Enclosing the natural occupation numbers of H₃NO

H₃NO has N–O in that order along the threefold axis z, and one H in the yz plane. It has N–H = 1.05 Å, N–O = 1.32 Å and ∠HNO = 116°. Ĥ is the Coulomb Hamiltonian of 14 electrons (4 more are frozen) in 10 orbitals: 3a₁² 4a₁² 1e⁴ 5a₁² 2e⁴ of Hartree–Fock (RHF) in cc-pVDZ, and the lowest 3 of the 4 virtual combinations closest to the STO-3G space. Its rounded integrals define a finite-basis problem, not the continuum one. Energies are in mEh, with totals counted from E(RHF) = −130.946 Eh. The Fock levels are 3a₁ −1379 (48% on N), 4a₁ −1075, 1e −731 (59% on N), 5a₁ −582 (62% on O), 2e −365 (90% on O), 6a₁ 482 (59% on H) and 3e 510 (58% on H). Percentages are uncertified weights of orbitals on sets of like atoms and, below, of vectors in excitations i → a of the RHF determinant (only the largest are listed).

ψ is the lowest of 2528 ¹A′ states (in Cs), and n₁ ≥ … ≥ n₁₀ are the eigenvalues of its spin-summed one-electron density matrix. Given sharp floors L under its energy and β under the next level, bound them from the energies E and occupations of trial states φ: the normalized Møller–Plesset wavefunctions through a given order. Bounds are rounded outwards. Widths are taken from the printed bounds; other table entries, intermediate steps and diagnostics use unrounded values.

As an exception, sums of occupations come from their rounded bounds. The margin (±) from Weyl's inequality is rounded up.

The second ¹A′ level (78% 2e → 6a₁), rounded down, is β = 466. A verified Cholesky factorization of Ĥ − β plus a rank-one term proves that only ψ lies below it (this step needs the whole matrix, and is not timed below). A converged Temple bound gives L ≈ −68.2752. By Eckart, the angle between φ and ψ has sin²θ ≤ (E − L)/(β − L). Half of any orbital's occupation is a probability, sin²α, and no measurement separates two states by more than their angle, so α moves by at most θ. By min–max this holds for each n_k.

Order 2 lies 1.1326 above L, so θ ≤ arcsin √(1.1326/534.275) ≈ 0.04606. Its n₈ = 0.0218 has α = 0.1047, so ψ's lies between 2 sin²(0.1047 − θ) and 2 sin²(0.1047 + θ), in [0.006, 0.046]. Its n₇ = 1.9776 has α = 1.4647, so ψ's lies between 2 sin²(1.4647 − θ) and 2 sin²(1.4647 + θ), in [1.954, 1.993]. Weyl's inequality with the trace distance gives only n₈ = 0.0218 ± 0.0921, which does not even prove it positive. The last column divides by the uncertified true n₈ = 0.0271.
φ | dimension | ms to find φ | E − L | θ ≤ | true θ (uncertified) | n₇ of φ | of ψ | n₈ of φ | of ψ | width/n₈
RHF | 1 | <0.1 | 68.3 | 0.366 | 0.20 | 2 | [1.744, 2] | 0 | [0, 0.256] | 9.4
order 1 | 136 | 18 | 7.08 | 0.116 | 0.067 | 1.9861 | [1.921, 2] | 0.0141 | [0, 0.079] | 2.9
order 2 | 1528 | 31 | 1.13 | 0.0461 | 0.027 | 1.9776 | [1.954, 1.993] | 0.0218 | [0.006, 0.046] | 1.5
order 3 | 2528 | 45 | 0.202 | 0.0195 | 0.011 | 1.9741 | [1.964, 1.983] | 0.0250 | [0.017, 0.035] | 0.66
order 4 | 2528 | 66 | 0.0393 | 0.00858 | 0.0048 | 1.9727 | [1.9685, 1.9766] | 0.0263 | [0.0225, 0.0304] | 0.29
order 6 | 2528 | 100 | 0.00323 | 0.00246 | 0.0010 | 1.9719 | [1.9707, 1.9731] | 0.0270 | [0.0258, 0.0282] | 0.089
order 8 | 2528 | 160 | 0.00157 | 0.00172 | 0.00045 | 1.9718 | [1.9710, 1.9727] | 0.0271 | [0.0262, 0.0279] | 0.063

With order 8's θ ≤ 0.00172:
occupation | φ's natural orbital | in φ | α | in ψ
n₁ | 50% 3a₁ | 2.0000 | 1.5673 | [1.999945, 1.999994]
n₂, n₃ | 82% 2e | 1.9988 | 1.5461 | [1.99860, 1.99895]
n₄ | 76% 5a₁ | 1.9983 | 1.5415 | [1.99807, 1.99848]
n₅ | 61% 4a₁ | 1.9847 | 1.4831 | [1.9840, 1.9853]
n₆, n₇ | 82% 1e | 1.9718 | 1.4518 | [1.9710, 1.9727]
n₈, n₉ | 100% 3e | 0.0271 | 0.1166 | [0.0262, 0.0279]
n₁₀ | 100% 6a₁ | 0.0217 | 0.1043 | [0.0209, 0.0225]

The weak occupations, from n₈ on, add up to [0.0733, 0.0783], while 14 less the others gives [0.0729, 0.0788]. Between 0.02 and 1.98, a common rule for choosing active orbitals, lie n₆ to n₁₀, and provably no others. Lowering L by 0.1 would widen n₈ to [0.021, 0.034], by 1 to [0.010, 0.051] and by 10 to [0, 0.125].

Varying N–O, with new orbitals, order 8 gives:
N–O | E − L | β − L | θ ≤ | n₇ of φ | of ψ | n₈ of φ | of ψ
1.10 Å | 0.000492 | 514 | 0.000979 | 1.9706 (1e) | [1.97017, 1.97112] | 0.0296 (3e) | [0.02911, 0.03007]
1.32 Å | 0.00157 | 534 | 0.00172 | 1.9718 (1e) | [1.9710, 1.9727] | 0.0271 (3e) | [0.0262, 0.0279]
1.50 Å | 0.00152 | 303 | 0.00225 | 1.9742 (5a₁) | [1.9731, 1.9753] | 0.0337 (6a₁) | [0.0325, 0.0349]

So n₈ is lower at 1.32 Å than at any other value shown.